A particle in a polyomino of 13 squares with two partitions

· A B C ·
· D E F ·
G H I J K
L M · · ·

A to M are unit squares. Walls of zero thickness stand between A and B and between H and I. Bound the lowest eigenvalue λ of the continuum −∇² in the lettered region, with ψ = 0 on its walls. Where is the coarse lower bound's slack?

Bounds are rounded outwards (lower ones down, upper ones up). Gaps come from the printed bounds.

Enlarging the region lowers λ, so the enclosing 5×4 box gives λ ≥ π²(1/25 + 1/16) ≥ 1.011. Rounding it into a disc of the same area 13 also lowers it (Faber–Krahn), so λ ≥ 2.4048²π/13 ≥ 1.397. Along a wall-to-wall chord of length ℓ, the kinetic energy is at least π²/ℓ² per unit probability. Summed over the axis-parallel chords through a point, 1/ℓ² is 1/16 + 1/9 = 25/144 in D; 1/9 + 1/9 = 2/9 in E, F, I and J; 1/16 + 1/4 = 5/16 in H and M; 1/9 + 1/4 = 13/36 in B and C; 1/4 + 1/4 = 1/2 in G and L; 1/16 + 1 = 17/16 in A; and no less in K. So λ ≥ 25π²/144 ≥ 1.713.

The inscribed 2×3 rectangle BCEFIJ gives λ ≤ 13π²/36 ≤ 3.565. A better trial state mixes the normalized ground states of three rectangles, each extended by zero: u₁ on BCEFIJ (2×3, level 3.565), u₂ on DEF (3×1, level 10.97) and u₃ on IJK (3×1, level 10.97). Where they overlap, (∫uᵢuⱼ, ∫∇uᵢ·∇uⱼ) is (0.580, 1.28) for u₁u₂; (0.290, 0.637) for u₁u₃. These are rounded to the safe side, and ψ = 20u₁ + 2u₂ + u₃ has ∫ψ² ≥ 463 and ∫|∇ψ|² ≤ 1608.73, so λ ≤ 3.475.

Hersch's method gives each shared edge its own number p, and adds p∫ψ² over that edge to the energy on one side and −p∫ψ² on the other, which changes nothing in total. Each square then separates into intervals with these Robin coefficients at their ends (∞ at walls), and λ is at least the lowest square's level. The table gives each interval's two coefficients and its ground state, with rounded constants and coordinates measured within the square, and adds up the exact levels, each rounded down.

square | x ends: ground state | y ends: ground state | level ≥
A | (∞, ∞): sin(πx) | (−2.6, ∞): sinh(2.57(1−y)) | 9.869 − 6.604 = 3.265
B | (∞, 0.4): sin(1.79x) | (−1.1, ∞): sinh(0.553(1−y)) | 3.206 − 0.307 = 2.899
C | (−0.4, ∞): sin(1.26(1−x)) | (−0.5, ∞): sin(1.17(1−y)) | 1.598 + 1.358 = 2.956
D | (∞, −1): x | (1.3, 2.6): sin(1.66(1−y) + 0.57) | 2.770
E | (1, 0.2): cos(0.990x − 0.79) | (1, 1.1): cos(1.33y − 0.64) | 0.979 + 1.777 = 2.756
F | (−0.2, ∞): sin(1.43(1−x)) | (0.3, 0.5): cos(0.861y − 0.34) | 2.050 + 0.741 = 2.791
G | (∞, −1.4): sinh(1.14x) | (1, ∞): sin(2.03(1−y)) | −1.301 + 4.115 = 2.814
H | (1.4, ∞): sin(2.15(1−x)) | (0.7, −1.3): cosh(1.36y + 0.57) | 4.615 − 1.840 = 2.775
I | (∞, 0.2): sin(1.69x) | (∞, −1): y | 2.851
J | (−0.2, 2.6): sin(1.01(1−x) + 0.37) | (∞, −0.3): sin(1.35y) | 1.010 + 1.829 = 2.839
K | (−2.6, ∞): sinh(2.57(1−x)) | (∞, ∞): sin(πy) | −6.604 + 9.869 = 3.265
L | (∞, 0.2): sin(1.69x) | (∞, −1): y | 2.851
M | (−0.2, ∞): sin(1.43(1−x)) | (∞, −0.7): sin(0.921y) | 2.050 + 0.847 = 2.897

Hence λ ≥ 2.756, set by E. Subdividing tightens this. Each row below uses the optimal p on its grid for the lower bound, and Rayleigh–Ritz with piecewise biquadratic functions for the upper one. Graded parts grow as 1:3:5:… from both ends.

parts per side | numbers p | functions | lower | upper | gap/upper | time
1 | 15 | 31 | 2.811 | 3.229 | 13% | 8 ms
2 equal | 82 | 165 | 2.940 | 3.179 | 7.5% | 20 ms
4 equal | 372 | 745 | 3.027 | 3.154 | 4.0% | 50 ms
8 equal | 1576 | 3153 | 3.076 | 3.142 | 2.1% | 0.2 s
8 graded | 1576 | 3153 | 3.104 | 3.133 | 0.93% | 0.2 s
16 graded | 6480 | 12961 | 3.1210 | 3.1296 | 0.27% | 0.6 s

The certificate's 2.756 closes 74% of the gap between the chords' 1.713 and the upper bound 3.1296.

With undivided squares, the best p makes all 13 levels equal, and their Lagrange multipliers act as probabilities. On the best trial state the 13 inequalities have a total slack of 3.1296 − 2.811 ≈ 0.32. The shares, uncertified, are:

square | multiplier | trial probability | slack
E | 37.3% | 35.8% | 53.8%
F | 19.5% | 25.2% | 2.0%
J | 8.8% | 9.7% | 9.1%
I | 8.7% | 9.6% | 5.6%
B | 8.2% | 8.8% | 5.2%
C | 5.9% | 7.3% | 0.8%
D | 7.3% | 2.8% | 14.5%
H | 2.2% | 0.3% | 5.2%
K | 0.3% | 0.2% | 1.2%
A | 0.5% | 0.1% | 2.5%
G | 0.7% | 0.1% | 0.1%
the other two together | 0.6% | 0.1% | <0.1%